Casimir bounds for Cr₉ as an open chain of 9

All 9 sites are Cr³⁺ (s = 3/2). H = Σ J Sᵢ·Sⱼ over 8 bonds (model values, cm⁻¹):
J = 20 on 1–2, 2–3, 3–4, 4–5, 5–6, 6–7, 7–8, 8–9
Bound E₀, the lowest of its 262,144 energies, by splitting H into solvable pieces.

Bounds are rounded outwards (lower ones down, upper ones up). Gaps, the slack and its shares come from the printed numbers.

If H is a sum of pieces, E₀ is at least the sum of their lowest eigenvalues. S(A) sums the spins on the sites A, so S(A)² = Σ s(s+1) + 2Σ Sᵢ·Sⱼ. Two such spins of sizes a and b, coupled to c (written a ⊗ b → c), have S(A)·S(B) = [c(c+1) − a(a+1) − b(b+1)]/2. Images are under (1 9)(2 8)(3 7)(4 6).

Minimizing each bond, E₀ ≥ −8×20×(3/2)×(3/2 + 1) = −600. That would need S₂·S(1,3) = −2×3.75 = −7.5, below its minimum −6.

A star is a site with some of its neighbours. A linear program shares the couplings among stars:
  20 S₂·S(1,3) ≥ −20×(3/2)×(3 + 1) = −120; likewise S₈·S(7,9)
  20 S₄·S(3,5) ≥ −20×(3/2)×(3 + 1) = −120; likewise S₆·S(5,7)
So E₀ ≥ −2×120 − 2×120 = −480.

Any state's mean energy bounds E₀ from above. A collinear state with 2, 4, 6, 8 down satisfies every bond and gives −8×45 = −360. In a coupled state Sᵢ acts as gᵢS(A) (projection theorem), with g = 1 at first. Joining A to B adds the energy K times the product S(A)·S(B), where K = Σ J gᵢgⱼ over the bonds between them:
  Align S(1,3) to 3: g = 1/2.
  Align S(7,9) to 3: g = 1/2.
  S(1,3) with S₂, 3 ⊗ 3/2 → 3/2: product (3.75 − 12 − 3.75)/2 = −6, K = 2×20×(1/2) = 20, energy −120; g scales by (12 − 6)/3.75 = 8/5 and −3/5.
  S(7,9) with S₈, 3 ⊗ 3/2 → 3/2: product (3.75 − 12 − 3.75)/2 = −6, K = 2×20×(1/2) = 20, energy −120; g scales by (12 − 6)/3.75 = 8/5 and −3/5.
  S₅ with S(7,8,9), 3/2 ⊗ 3/2 → 3: product (12 − 3.75 − 3.75)/2 = 2.25, K = 0, energy 0; g scales by 1/2 and 1/2.
  S(5,7,8,9) with S₆, 3 ⊗ 3/2 → 3/2: product (3.75 − 12 − 3.75)/2 = −6, K = 20×(1/2) + 20×(2/5) = 18, energy −108; g scales by (12 − 6)/3.75 = 8/5 and −3/5.
  S(1,2,3) with S(5…9), 3/2 ⊗ 3/2 → 3: product (12 − 3.75 − 3.75)/2 = 2.25, K = 0, energy 0; g scales by 1/2 and 1/2.
  S(1,2,3,5…9) with S₄, 3 ⊗ 3/2 → 3/2: product (3.75 − 12 − 3.75)/2 = −6, K = 2×20×(2/5) = 16, energy −96.
So E₀ ≤ −2×120 − 108 − 96 = −444, with S = 3/2.

method | certified E₀ | relative gap to −461.29
8 bonds | ≥ −600.00 | 30%
+ 7 stars | ≥ −480.00 | 4.1%
+ mixtures of S(A)², S(B)², S(A)·S(B) (0.3 s) | ≥ −480.00 | 4.1%
SDP, ⟨O†O⟩ ≥ 0 for O linear in the spins (20 moments, <0.1 s) | ≥ −600.01 | 30%
SDP, O quadratic (366 moments, 0.1 s) | ≥ −464.08 | 0.60%
collinear | ≤ −360.00 | 22%
coupled | ≤ −444.00 | 3.7%
matrix-product state (74 multiplets kept, S = 3/2, 0.6 s) | ≤ −461.29 | 0

Uncertified ⟨Sᵢ·Sⱼ⟩, averaged over images, in the matrix-product state (coupled state in brackets): −3.16 (−3.00) on 1–2, −2.70 (−3.00) on 2–3, −2.87 (−2.40) on 3–4, −2.81 (−2.70) on 4–5. The last split's slack, −461.29 + 480 = 18.71, divides among its pieces by how far their means in that state (from unrounded correlations) exceed their minima:
piece | mean | minimum | share with images
20 S₄·S(3,5) | −113.5 | −120 | 69%
20 S₂·S(1,3) | −117.15 | −120 | 30%
Rounding makes the shares total 99%.